Band minimum with Raman-type spin–orbit coupling, in a hexagonal lattice with plane group p3

A spin-½ particle in the infinite plane has H = p² + 0.6 p₁σy + 0.1 σz + V, where p₁ and p₂ are the components of −i∇ along ∇x and across it (on the side of ∇y), and

V = 0.2 C₁ − 0.2 C₂ + 0.3 C₃
C₁ = cos(2x − y) + cos(x − 2y) + cos(x + y)
C₂ = sin(2x − y) − sin(x − 2y) − sin(x + y)
C₃ = sin 2x − sin 2y − sin(2x − 2y)

The coordinates are the phases bᵢ·r of the cell's reciprocal basis, so ∇² = ∂x² + ∂x∂y + ∂y², with energies in units of ħ²b₁²/2m. Reciprocal vectors G = (h, j) have integer entries, and |G|² = h² + hj + j². Bound its least energy E₁ over all Bloch vectors. Γ is the point k = 0.

Bounds are rounded outwards (lower ones down, upper ones up), and squared distances and the terms in a sum's upper bound are rounded up. Percentages come from the printed numbers.

Term by term V ≥ −(0.2×3 + 0.2×3 + 0.3×3) = −2.1, and subdividing the cell proves V ≥ v = −1.16. First bound E₀, the least energy of p² + V, whose eigenfunction is positive and so fully symmetric.

function | t = p² | mean square
f₁ = 1 | 0 | 1
f₂ = cos(2x − y) + cos(x − 2y) + cos(x + y) | 3 | 3/2
f₃ = sin(2x − y) − sin(x − 2y) − sin(x + y) | 3 | 3/2
f₄ = sin 2x − sin 2y − sin(2x − 2y) | 4 | 3/2

C₁f₁ = f₂
C₂f₁ = f₃
C₃f₁ = f₄
Vf₁ = 0.2 f₂ − 0.2 f₃ + 0.3 f₄

So f₁ has energy θ = 0, and squared couplings (after normalization) w₂ = 0.2²×(3/2) = 0.06, w₃ = 0.2²×(3/2) = 0.06 and w₄ = 0.3²×(3/2) = 0.135. Orthogonal to f₁, p² + V ≥ t + v ≥ 1 − 1.16 = −0.16. By the Schur complement, any E below −0.16 with Σ w/(t + v − E) ≤ θ − E is a lower bound. At E = −0.161 the sum is 0.12/2.001 + 0.135/3.001 ≤ 0.0600 + 0.0450 = 0.1050, and θ − E = 0.161, so E₀ ≥ −0.161. V averages 0 in f₄, so f₁ + u f₄ has energy (0.9 u + 6 u²)/(1 + 1.5 u²), and u = −0.074 gives E₀ ≤ −0.033. More functions give −0.0774 ≤ E₀ ≤ −0.0773.

Without V the least energy is min [p² − √(0.36 p² + 0.01)] = −53/450, so E₁ ≥ −1.278. Multiplying the minimizing spinor plane wave by that eigenfunction gives E₁ ≤ E₀ − 53/450 ≤ −0.195. Completing squares, H = (p₁ + 0.3σy)² + p₂² − 0.09 + 0.1σz + V. A gauge field, even a matrix one, can't bring the kinetic energy below that of the spinor's modulus, so this diamagnetic inequality gives E₁ ≥ E₀ − 0.09 − 0.1 ≥ −0.268. Or give a share s of p² to the spin terms and the rest to V, and add the two parts' least energies. These rows include the best of s = 0.1, 0.2, …, 0.9:

s | spin part ≥ | lattice part ≥ | E₁ ≥
0.3 | −0.309 | −0.113 | −0.422
0.5 | −0.194 | −0.162 | −0.356
0.7 | −0.149 | −0.271 | −0.420

The zone is a polygon with corners (2/3, −1/3), (1/3, 1/3), (1/3, −2/3), (−1/3, 2/3), (−1/3, −1/3) and (−2/3, 1/3). Keep 146 spinor waves, and use H ≥ p² − 0.6 |p| − 1.26 on the rest, with |p| ≥ |G| − max |k|, in a Schur complement at energy 0.4, to get a lower matrix. Cut the domain into cells, and let μ be the lower matrix's least eigenvalue at k, which is at most the lowest band there. For any point c, μ − |k − c|² is concave in k, so its least value at the corners bounds the whole cell. With rounded entries, eight triangles give E₁ ≥ −0.331:

corners | μ there | c | squared distance to c | least difference
(0, 0), (−1/3, −1/3), (−2/3, 1/3) | −0.183, −0.075, −0.075 | (−0.23, 0) | 0.053, 0.157, 0.157 | −0.236
(0, 0), (−1/3, 2/3), (−2/3, 1/3) | −0.183, −0.075, −0.075 | (−0.23, 0.23) | 0.053, 0.157, 0.157 | −0.236
(1/6, 1/6), (−1/3, 2/3), (0, 0) | −0.178, −0.075, −0.183 | (−0.07, 0.23) | 0.046, 0.146, 0.042 | −0.225
(1/6, 1/6), (1/3, 1/3), (−1/3, 2/3) | −0.178, −0.075, −0.075 | (0.02, 0.31) | 0.022, 0.107, 0.127 | −0.202
(2/3, −1/3), (−1/3, −1/3), (0, 0) | −0.075, −0.075, −0.183 | (0.17, −0.33) | 0.246, 0.256, 0.082 | −0.331
(2/3, −1/3), (1/6, 1/6), (0, 0) | −0.075, −0.178, −0.183 | (0.23, −0.07) | 0.146, 0.046, 0.042 | −0.225
(2/3, −1/3), (1/3, −2/3), (−1/3, −1/3) | −0.075, −0.075, −0.075 | (0.17, −0.33) | 0.246, 0.086, 0.256 | −0.331
(2/3, −1/3), (1/3, 1/3), (1/6, 1/6) | −0.075, −0.075, −0.178 | (0.31, 0.02) | 0.127, 0.107, 0.022 | −0.202

Ritz's value at about (0.242, 0), found by the bisection below, gives E₁ ≤ −0.196874. The slack is the distance to the best upper bound, as a share of E₀ − E₁ ≈ 0.120. Now bisect the worst cell repeatedly, each half keeping its parent's bound if that is better. Here the corner values and distances aren't rounded.

method | E₁ ≥ | slack | time
diamagnetic | −0.268 | 59% | –
sharing, s = 0.5 | −0.356 | 133% | –
four triangles | −0.409 | 177% | 53 ms
eight triangles | −0.325 | 107% | 0.1 s
30 triangles | −0.2006 | 3.1% | 0.8 s
120 triangles | −0.196892 | 0.015% | 4.1 s

So −0.196892 ≤ E₁ ≤ −0.196874. At Γ the band is at least −0.183, so the minimum isn't there. The spin terms gain between 1.01 and 1.02 times what they do without V. At other couplings:

spin–orbit terms times | E₀ − E₁ | without V | a near-best k
0.5 | [0.101, 0.102] | 0.100 | (0, 0)
1 | [0.119, 0.120] | 0.118 | (0.24, 0)
1.5 | [0.216, 0.217] | 0.215 | (0.44, 0)